Relaxation rate of a kinetically constrained three-state chain

In equilibrium the sites of an infinite chain independently hold 0, 1 or 2, with probabilities 1/4, 1/2 and 1/4. Site i is redrawn at rate 1 in the surroundings 0·0, 0·1, 1·1, 2·0, 2·1 (the dot is site i), and is frozen otherwise. Bound the generator's gap Δ.

All bounds are rounded outwards (lower ones down, upper ones up). The percentage width comes from the printed bounds, as does the percentage after “at least”, which is rounded down.

Minus the generator is H = Σhᵢ, where hᵢ = g(1 − average over site i), and the rate g depends on the context, which is written with a dot for that site. A site with 1 on its right is always mobile, so that string can spread to free any site, and only constants are invariant.

On 2 free sites (in parentheses) between fixed ones, the slowest blocks of H are
0(00,01,02,10,11,20,21,22)0 (and 1 more with this spectrum): [[6,−2,−1,−2,0,−1,0,0], [−1,5,−1,0,−2,0,−1,0], [−1,−2,3,0,0,0,0,0], [−1,0,0,2,0,−1,0,0], [0,−1,0,0,2,0,−1,0], [−1,0,0,−2,0,6,−2,−1], [0,−1,0,0,−2,−1,5,−1], [0,0,0,0,0,−1,−2,3]]/4, characteristic polynomial x(2x − 1)(2x − 3)(x − 2)(8x² − 16x + 7)(2x² − 4x + 1), eigenvalues 0, (2 − √2)/2, 1/2, (4 − √2)/4, (4 + √2)/4, …
1(00,01,02,11,20,21,22)0: [[3,−2,−1,0,0,0,0], [−1,5,−1,−2,0,−1,0], [−1,−2,3,0,0,0,0], [0,−1,0,2,0,−1,0], [0,0,0,0,3,−2,−1], [0,−1,0,−2,−1,5,−1], [0,0,0,0,−1,−2,3]]/4, characteristic polynomial x(2x − 1)(x − 1)²(2x − 3)(2x² − 4x + 1), eigenvalues 0, (2 − √2)/2, 1/2, 1 (×2), 3/2, …

Upper bounds. A test function Σₓe^(ikx)uₓ gives Δ ≤ f/S, its Dirichlet form over its variance, per site. Below, [w] is 1 where the string w occurs and 0 elsewhere. For u = [12] at k = π, f sums probability × rate × |change|² over one direction of each move that contributes: 1(2→0)1 1/16 × 1/4 × 1; 1(2→1)1 1/16 × 1/2 × 1. S is the Fourier sum of the covariances at all distances. The best few distinct bounds from each length of string, with k the best multiple of π/2 or π/3 for each u:
u | mean | covariance at distance 0, 1, … | k | S | f | Δ ≤
[0] | 1/4 | 3/16 | 0 | 3/16 | 15/128 | 5/8
[12] | 1/8 | 7/64, −1/64 | π | 9/64 | 3/64 | 1/3
[22] | 1/16 | 15/256, 3/256 | 0 | 21/256 | 9/256 | 3/7
[120] | 1/32 | 31/1024, −1/1024, −1/1024 | π/2 | 33/1024 | 9/512 | 6/11
[222] | 1/64 | 63/4096, 15/4096, 3/4096 | 0 | 99/4096 | 9/1024 | 4/11
Optimizing u on 1, 2, 3, 4, 5 sites (2, 6, 18, 54, 162 parameters, 0.2 s) gives Δ ≤ 5/8, 0.238, 0.151, 0.137, 0.132 at k = 0, π, π, π, π.

Lower bounds. Let εₘ be the least nonzero level of m consecutive terms with the worst fixed boundary. Terms more than 1 apart commute, so their products are ≥ 0, and ‖h‖ ≤ 1. Squaring the block and adding its translates, as Knabe did, then gives Δ ≥ (mεₘ − 1)/(m − 1), which no length below makes positive. More flexibly, a semidefinite program makes Σᵢⱼhᵢhⱼ/(m − |i − j|) − γΣhᵢ/m + Y⊗1 − 1⊗Y ≥ 0 on the block, where Y acts on the excited states of m − 1 terms, within each class of strings that they connect. Over all translates Y cancels and only distant products are missing, so H² ≥ γH and Δ ≥ γ.
m | largest matrix | εₘ ≥ | that boundary | unknowns in Y | γ | seconds
2 | 9 | 0.2928 | 0…0 | 15 | fails (≈ −0.31) | 0.03
3 | 27 | 0.0861 | 1…0 | 200 | fails (≈ −0.024) | 0.1
4 | 81 | 0.0861 | 1…2 | 2090 | 0.105 | 5
5 | 243 | 0.0861 | 1…2 | – | not run | 0.2

What mattered at m = 4. Each version of that inequality is limited by a worst block state (uncertified), whose products at distance 0, 1, … add up to about the best γ, in units of its energy. With Y = 0 it has 25, 50, 25, ≈0% of its energy on successive terms, whereas Y forces equal shares.
version | % of its energy in the leading contexts | products by distance | γ
Y = 0 | 1·1: 37, 0·0: 20, 2·0: 20, 0·1: 11, the rest: 11 (100% in all before rounding) | 1.000, −1.219, ≈0, ≈0 | none
no products beyond distance 1 | 1·1: 54, 2·1: 16, 2·0: 11, 0·1: 11, the rest: 8 | 1.000, −1.042 | none
full | 1·1: 28, 2·0: 23, 0·0: 22, 2·1: 18, the rest: 9 | 1.000, −0.943, 0.042, 0.006 | 0.105

So 0.105 ≤ Δ ≤ 0.132, a width of 20% of the upper bound. The level ε₅ ≤ 0.0862, with 25, 50, 25, ≈0, ≈0% of its energy on successive terms, lies at least 17% below Δ: the ends put it inside the bulk gap.